Closed-walk bounds for the Kitaev model on a three-coordinated hexagonal net, K = (3, 1)

Spins 1/2, with their three Pauli matrices Γ, sit on an infinite three-coordinated hexagonal net. Its 3D cell has twelve sites (A1 to A12), and A5(1,0,1) is A5 shifted by (1,0,1) cells. Each cell's 18 bonds form two symmetry classes:
class 1, K₁ = 3: A1–A2, A3–A6, A4–A5, A7–A12, A8–A10, A9–A11 (making dimers)
class 2, K₂ = 1: A1–A5(1,0,1), A1–A6(−1,−1,−1), A2–A3, A2–A4, A3–A7, A4–A10(0,1,−1), A5–A8, A6–A12(0,−1,−1), A7–A9, A8–A11(−1,−2,−1), A9–A10(0,1,2), A11–A12(−1,0,1) (making chains)
A site uses a different Γ for each of its bonds in H = Σ K ΓᵢΓⱼ. Bound the ground-state energy per site, e, without assuming a flux sector.

Bounds are rounded outwards (lower ones down, upper ones up). Gaps come from the printed bounds.

Kitaev's mapping turns H into free Majorana fermions with conserved bond signs uᵢⱼ = −uⱼᵢ = ±1. For the best signs, e = −⟨|ε|⟩/2, averaged over the eigenvalues ε of Mᵢⱼ = iKuᵢⱼ. Row sums show |ε| ≤ 5. The moments μₙ = ⟨εⁿ⟩ count closed walks, and odd loops cancel against their reverses. Let w₁, w₂, w₃, w₄ be the mean product of iu around these loops, from −1 (π flux) to 1:
w₁: A1–A2–A3–A6–A12(0,−1,−1)–A7(0,−1,−1)–A9(0,−1,−1)–A11(0,−1,−1)–A8(1,1,0)–A10(1,1,0)–A4(1,0,1)–A5(1,0,1), two dodecagons a cell
w₂: A1–A2–A3–A7–A12–A6(0,1,1)–A3(0,1,1)–A2(0,1,1)–A1(0,1,1)–A6(−1,0,0)–A12(−1,−1,−1)–A7(−1,−1,−1)–A3(−1,−1,−1)–A6(−1,−1,−1), six 14-site loops a cell
w₃: A1–A2–A3–A7–A9–A10(0,1,2)–A4(0,0,3)–A2(0,0,3)–A1(0,0,3)–A6(−1,−1,2)–A12(−1,−2,1)–A11(0,−2,0)–A8(1,0,1)–A5(1,0,1), six 14-site loops a cell
w₄: A1–A2–A3–A7–A9–A11–A12(−1,0,1)–A7(−1,0,1)–A3(−1,0,1)–A6(−1,0,1)–A12(−1,−1,0)–A11(0,−1,−1)–A8(1,1,0)–A10(1,1,0)–A4(1,0,1)–A5(1,0,1), twelve 16-site loops a cell
With ΣK² = 11 at A1,
  μ₂ = 11
  μ₄ = 159
  μ₆ = 2639
  μ₈ = 47167
  μ₁₀ = 881631
  μ₁₂ = 16980927 + 2916w₁
  μ₁₄ = 334204959 + 244944w₁ + 10206w₂ + 126w₃
  μ₁₆ = 6686020863 + 12410496w₁ + 1073088w₂ + 17856w₃ + 23328w₄

Cauchy–Schwarz gives e ≥ −√μ₂/2 ≥ −1.6584. An even polynomial that touches t = |ε| from above at 2 and 4 uses more:
  2816 + 1200t² − 48t⁴ + t⁶ − 3456t = (t − 2)²(t − 4)²(44 + 12t + t²) ≥ 0.
Averaging gives 3456⟨|ε|⟩ ≤ 11023 for any flux. So e ≥ −11023/6912 > −1.5948.

For a trial sector, take u = 1 along each bond as listed, but −1 on A8–A10, A2–A4 and A3–A7, repeated in every cell. Then w₁ = −1, w₂ = 1, w₃ = 1 and w₄ = −1, and this sector has μ₄ = 159 and μ₆ = 2639. Hölder's inequality gives e ≤ −√(μ₂³/μ₄)/2 ≤ −1.4466, and polynomials under |ε| of degree 8, 12, 16, 20 and 32 give −1.5544, −1.5771, −1.5823, −1.5835 and −1.5840. An uncertified band sum is −1.5841.

Any even polynomial above |ε| on [0, 5] bounds e from below once every loop is given its worst flux. A linear program picks one of each degree, and Sturm's theorem checks it. The last two columns describe the uncertified optimum, and unlike the others use that two loops' signs can fix a third's.
degree | loop types | e ≥ | relative gap to −1.5840 | touches at t | w₁, w₂, w₃, w₄
2 | 0 | −1.6584 | 4.7% | 3.3 | –
4 | 0 | −1.6116 | 1.7% | 2.9, 5.0 | –
6 | 0 | −1.5908 | 0.43% | 2.3, 4.2 | –
8 | 0 | −1.5874 | 0.21% | 2.2, 4.0, 5.0 | –
10 | 0 | −1.5851 | 0.069% | 2.0, 3.4, 4.5 | –
12 | 1 | −1.5846 | 0.038% | 1.9, 3.3, 4.4, 5.0 | −1
14 | 3 | −1.5843 | 0.019% | 1.8, 2.9, 3.9, 4.6 | −1, 1, 1
16 | 4 | −1.5842 | 0.013% | 1.8, 2.8, 3.8, 4.5, 5.0 | −1, 1, −1, −1
18 | 13 | −1.5842 | 0.013% | 1.7, 2.5, 3.4, 4.2, 4.6 | −1, 1, 1, −1
20 | 26 | −1.5842 | 0.013% | 1.7, 2.4, 3.3, 4.1, 4.6, 5.0 | −1, 1, 1, −1

The best lower bound is the table's entry for degree 16, from a separate polynomial that isn't printed. So −1.5842 ≤ e ≤ −1.5840. At degree 20, and using that two loops' signs can fix a third's, w₁ ≥ 0.76 would force e ≥ −1.5839, so over 12% of those dodecagons have π flux. Only w₁, w₂ and w₃ were tested in this way.